Ground-state phase diagram of the Ising model on the centred rectangular lattice

The infinite centred rectangular lattice consists of the integer points (x, y) with x + y even, with metric R² = x² + 2y². Each site has a spin σ = ±1, and H = Σ J σᵢσⱼ, counting each pair once, with couplings labelled by symmetry class.

class | R² | example | pairs per site
1 | 3 | (0,0) to (1,1) | 2
3 | 8 | (0,0) to (0,2) | 1
4 | 11 | (0,0) to (3,1) | 2
5 | 12 | (0,0) to (2,2) | 2

Bound the ground-state energy per site, E₀, for all real J₁, J₃, J₄ and J₅.

With spatial averages C = ⟨σᵢσⱼ⟩, the energy per site is E = 2J₁C₁ + J₃C₃ + 2J₄C₄ + 2J₅C₅. An inequality that holds in every state of a small cluster can be averaged over all the cluster's symmetry images. That makes it a linear constraint on these moments in any configuration, periodic or not. Below, a, b, c, … are the values on a cluster's sites, in order, and brackets give the classes of their pairs.

On the straight row a (0,0), b (1,1), c (2,2) [ab, bc in class 1; ac in 5], ⟨(a−b+c)²⟩ = 3 − 4C₁ + 2C₅ ≥ 1, as the sum is odd, so L₁ = 1 − 2C₁ + C₅ ≥ 0.
On the triangle a (0,0), b (1,1), c (0,2) [ab, bc in 1; ac in 3], (a−b+c)² ≥ 1 gives L₂ = 1 − 2C₁ + C₃ ≥ 0.
On (1,−1), (0,0), (3,1) [ab in 1; bc in 4; ac in 5], (a−b+c)² ≥ 1 gives L₃ = 1 − C₁ − C₄ + C₅ ≥ 0.
On the sites of L₃, (b+c−a)² ≥ 1 gives L₄ = 1 − C₁ + C₄ − C₅ ≥ 0.
On (0,0), (3,1), (0,2) [ac in 3; ab, bc in 4], (a−b+c)² ≥ 1 gives L₅ = 1 + C₃ − 2C₄ ≥ 0.
On the sites of L₅, (a+b+c)² ≥ 1 gives L₆ = 1 + C₃ + 2C₄ ≥ 0.
On the sites of L₃, (a+b−c)² ≥ 1 gives L₇ = 1 + C₁ − C₄ − C₅ ≥ 0.
On the sites of L₃, (a+b+c)² ≥ 1 gives L₈ = 1 + C₁ + C₄ + C₅ ≥ 0.
On the sites of L₁, (a+b+c)² ≥ 1 gives L₉ = 1 + 2C₁ + C₅ ≥ 0.
On the sites of L₂, (a+b+c)² ≥ 1 gives L₁₀ = 1 + 2C₁ + C₃ ≥ 0.

These, with the obvious 1 − C₃ ≥ 0, enclose a polytope with 9 vertices. As E is linear, its least value at a vertex bounds E₀ from below.

vertex | k with Lₖ = 0 | C₁ | C₃ | C₄ | C₅ | E
I | 1, 2, 3, 4, 5, 7 | 1 | 1 | 1 | 1 | 2J₁ + J₃ + 2J₄ + 2J₅
II | 2, 4, 5, 6, 7, 10 | 0 | −1 | 0 | 1 | 2J₅ − J₃
III | 4, 6, 7, 8, 9, 10 | −1 | 1 | −1 | 1 | J₃ + 2J₅ − 2J₁ − 2J₄
IV | 3, 5, 7, 9 | −1/3 | 1 | 1 | −1/3 | (3J₃ + 6J₄ − 2J₁ − 2J₅)/3
V | 1, 2, 4, 6 | 1/2 | 0 | −1/2 | 0 | J₁ − J₄
VI | 1, 3, 8, 9 | 0 | 1 | 0 | −1 | J₃ − 2J₅
VII | 1, 2, 3, 5, 6, 8, 9, 10 | 0 | −1 | 0 | −1 | −J₃ − 2J₅
VIII | 5, 7, 9, 10 | −1/2 | 0 | 1/2 | 0 | J₄ − J₁
IX | 1, 4, 6, 8 | 1/3 | 1 | −1 | −1/3 | (2J₁ + 3J₃ − 6J₄ − 2J₅)/3

Periodic structures realize these:
I: σ = +1 everywhere.
II: σ = −1 only where x − y ≡ 0 mod 4 (2-site cell).
III: σ = −1 only where x ≡ 0 mod 2 (2-site cell).
IV: σ = −1 only where x ≡ 0 mod 3 (3-site cell).
V: σ = −1 only where x − y ≡ 0, 2 mod 8 (4-site cell).
VI: σ = −1 only where x ≡ 0, 1 mod 4 (4-site cell).
VII: σ = −1 only where y ≡ 0, 1 mod 4 (4-site cell).
VIII: σ = −1 only where 3x − y ≡ 0, 2 mod 8 (4-site cell).
IX: σ = −1 only where x ≡ 0, 1, 2 mod 6 (6-site cell).

As all 9 are realized, the bound is always exact. A realized vertex is a ground state wherever no adjacent vertex (in brackets) is lower, for example:
VII: J₁ + J₃ + J₄ + 2J₅ ≥ 0 (I), J₅ ≥ 0 (II), J₃ + 2J₅ ≥ J₁ + J₄ (III), 3J₃ + 3J₄ + 2J₅ ≥ J₁ (IV), J₁ + J₃ + 2J₅ ≥ J₄ (V), J₃ ≥ 0 (VI), J₃ + J₄ + 2J₅ ≥ J₁ (VIII), J₁ + 3J₃ + 2J₅ ≥ 3J₄ (IX).
VIII: J₁ + 2J₅ ≥ J₃ + J₄ (II), J₃ + 2J₅ ≥ J₁ + 3J₄ (III), J₁ + 3J₃ + 3J₄ ≥ 2J₅ (IV), J₁ ≥ J₃ + J₄ + 2J₅ (VII).
IX: J₁ + 3J₄ + 2J₅ ≥ 0 (I), J₅ ≥ J₁ (III), J₁ + 3J₄ + 2J₅ ≥ 3J₃ (V), 3J₄ ≥ J₁ + 2J₅ (VI), 3J₄ ≥ J₁ + 3J₃ + 2J₅ (VII).

The last table starts from the box in which each moment has its own range, and admits the Lₖ by cluster size. It counts the region's vertices and those that a structure realizes. The searches whose results were kept took 0.3 s.

inequalities | vertices | realized | relative volume
none | 16 | 2 | 8.00
up to 3 sites | 9 | 9 | 1.00